A sum of squares for a compass model on an infinite decorated chain of three sites per cell

Each site has a spin ½ with Pauli matrices X, Y, Z, and a string is a product of these. H is the sum of h over all shifts of the site numbers by multiples of 3. Enclose the ground-state energy per cell, e₀, for
  (a) h = −X₁X₂ − 3Z₁Z₄ − 3Z₂Z₃ − Y₃Y₄
  (b) h = −4Y₁Y₂ − 4X₁X₄ − 3X₂X₃ − 2Z₃Z₄
  (c) h = −X₁X₂ − Y₁Y₄ − 3Y₂Y₃ − Z₃Z₄

Bounds are rounded outwards (lower ones down, upper ones up). Unless stated otherwise, percentages come from the rounded numbers as printed.

(a) Giving each term its own lowest eigenvalue, e₀ ≥ −8. The aim is to write the energy as a constant plus squares A†A, whose means cannot be negative. H is unchanged by shifts. Average the ground state over them, and write ≃ between operators that then have equal means. In A†A, two strings with real coefficients leave a cross term only if they commute, and a relative factor i reverses that. Take
  A₁ = 10 − X₁X₂ − 9Z₂Z₃ − Y₃Y₄
    A₁² = 183 − 20X₁X₂ − 180Z₂Z₃ − 20Y₃Y₄ + 2X₁X₂Y₃Y₄
  A₂ = 9Z₁ − 10Z₄ − 2iY₃X₄ + 2iY₄X₅
    A₂†A₂ = 189 − 180Z₁Z₄ − 40Y₃Y₄ − 40X₄X₅ ≃ 189 − 180Z₁Z₄ − 40Y₃Y₄ − 40X₁X₂
Let W = A₁² + A₂†A₂, and compare it with the energy term by term:
operator | coefficient in W | in 60h
X₁X₂ | −20 − 40 = −60 | −60
Z₁Z₄ | −180 | −180
Z₂Z₃ | −180 | −180
Y₃Y₄ | −20 − 40 = −60 | −60
X₁X₂Y₃Y₄ | 2 | 0
1 | 183 + 189 = 372 | 0
So 60h ≃ W − 372 − 2X₁X₂Y₃Y₄. As ⟨W⟩ ≥ 0 and no string's mean exceeds 1 in size, e₀ ≥ (−372 − 2)/60 = −187/30 ≥ −6.2334.

For an upper bound, take the uniform mixture with Z₂Z₃ = Z₁Z₄ = 1, repeated every three sites. Only products of the fixed strings have nonzero means, so ⟨X₁X₂⟩ = ⟨Y₃Y₄⟩ = 0. This gives ⟨h⟩ = −3 − 3 = −6.

Hence −6.2334 ≤ e₀ ≤ −6, a gap of 3.9% of the trial energy's depth below the spectrum's mean (at 0). A ring of 12 sites gives −6.113 (uncertified). Of the unrounded lower bound's slack in that ring, in shares rounded to add up, the squares in turn hold 11%, 62%, and the leftover terms 27%.

(b) Term by term, e₀ ≥ −13. Average as before. Take
  A₁ = 2 − 2X₂X₃ + iY₁Z₂X₃
    A₁†A₁ = 9 − 8X₂X₃ − 4Y₁Y₂
  A₂ = 10 − 8X₁X₄ − 4Z₃Z₄ − 5Y₄Y₅
    A₂² = 205 − 160X₁X₄ − 80Z₃Z₄ − 100Y₄Y₅ ≃ 205 − 160X₁X₄ − 80Z₃Z₄ − 100Y₁Y₂
Let W = 15A₁†A₁ + A₂²:
operator | in W | in 40h
Y₁Y₂ | 15·(−4) − 100 = −160 | −160
X₁X₄ | −160 | −160
X₂X₃ | 15·(−8) = −120 | −120
Z₃Z₄ | −80 | −80
1 | 15·9 + 205 = 340 | 0
So 40h ≃ W − 340. As ⟨W⟩ ≥ 0, e₀ ≥ −17/2 = −8.5.

For an upper bound, take these blocks side by side (unnormalized, with Z = 1 on ↑), repeated every three sites:
  3|↑↑⟩ + 2|↑↓⟩ − 2|↓↑⟩ − 3|↓↓⟩ on sites 1 and 2, with ⟨X₁⟩ = −12/13, ⟨Z₁⟩ = 0, ⟨X₂⟩ = 12/13, ⟨Y₁Y₂⟩ = 5/13
  |↑⟩ + |↓⟩ on site 3, with ⟨X₃⟩ = 1, ⟨Z₃⟩ = 0
A term's mean is the product of its parts' means in the blocks. This gives ⟨h⟩ = −4·(5/13) − 4·(−12/13)·(−12/13) − 3·(12/13) = −1304/169 ≤ −7.7159.

Hence −8.5 ≤ e₀ ≤ −7.7159, a gap of 10% of the trial energy's depth below the spectrum's mean (at 0). A ring of 12 sites gives −7.976. The squares hold 16%, 84%.

(c) Term by term, e₀ ≥ −6. Average as before. Take
  A₁ = 4 − 5Y₁Y₄ + 2iY₁Z₃X₄ − 2iY₁Z₄X₅
    A₁†A₁ = 49 − 40Y₁Y₄ − 20Z₃Z₄ − 20X₄X₅ ≃ 49 − 40Y₁Y₄ − 20Z₃Z₄ − 20X₁X₂
  A₂ = 6 − 6Y₂Y₃ − iX₁Z₂Y₃ + iY₂X₃Z₄
    A₂†A₂ = 74 − 72Y₂Y₃ − 12X₁X₂ − 12Z₃Z₄ + 2X₁X₂Z₃Z₄
Let W = 3A₁†A₁ + 5A₂†A₂:
operator | in W | in 120h
X₁X₂ | 3·(−20) + 5·(−12) = −120 | −120
Y₁Y₄ | 3·(−40) = −120 | −120
Y₂Y₃ | 5·(−72) = −360 | −360
Z₃Z₄ | 3·(−20) + 5·(−12) = −120 | −120
X₁X₂Z₃Z₄ | 5·2 = 10 | 0
1 | 3·49 + 5·74 = 517 | 0
So 120h ≃ W − 517 − 10X₁X₂Z₃Z₄. Thus e₀ ≥ (−517 − 10)/120 = −527/120 ≥ −4.3917.

For an upper bound, start from the uniform mixture with Y₂Y₃ = Y₁Y₄ = 1, repeated every three sites. With c = cos θ and s = sin θ, U = exp(iθG/2) has U†PU = cP + i·sPG if P anticommutes with G. Apply U, with all its repeats, in turn for
  G = X₁Z₂Y₃, c₁ = 40/41, s₁ = 9/41
  G = Y₂X₃Z₄, c₂ = 40/41, s₂ = −9/41
Only products of the fixed strings have nonzero means in the starting state, so ⟨X₁X₂⟩ = s₁c₂² = 14400/68921, ⟨Y₁Y₄⟩ = c₁²c₂² = 2560000/2825761, ⟨Y₂Y₃⟩ = c₁c₂ = 1600/1681, ⟨Z₃Z₄⟩ = −c₁s₂ = 360/1681. This gives ⟨h⟩ = −14400/68921 − 2560000/2825761 − 3·(1600/1681) − 360/1681 ≤ −4.1844.

Hence −4.3917 ≤ e₀ ≤ −4.1844, a gap of 5.0% of the trial energy's depth below the spectrum's mean (at 0). A ring of 12 sites gives −4.218. The squares hold 58%, 5%, and the leftover terms 37%.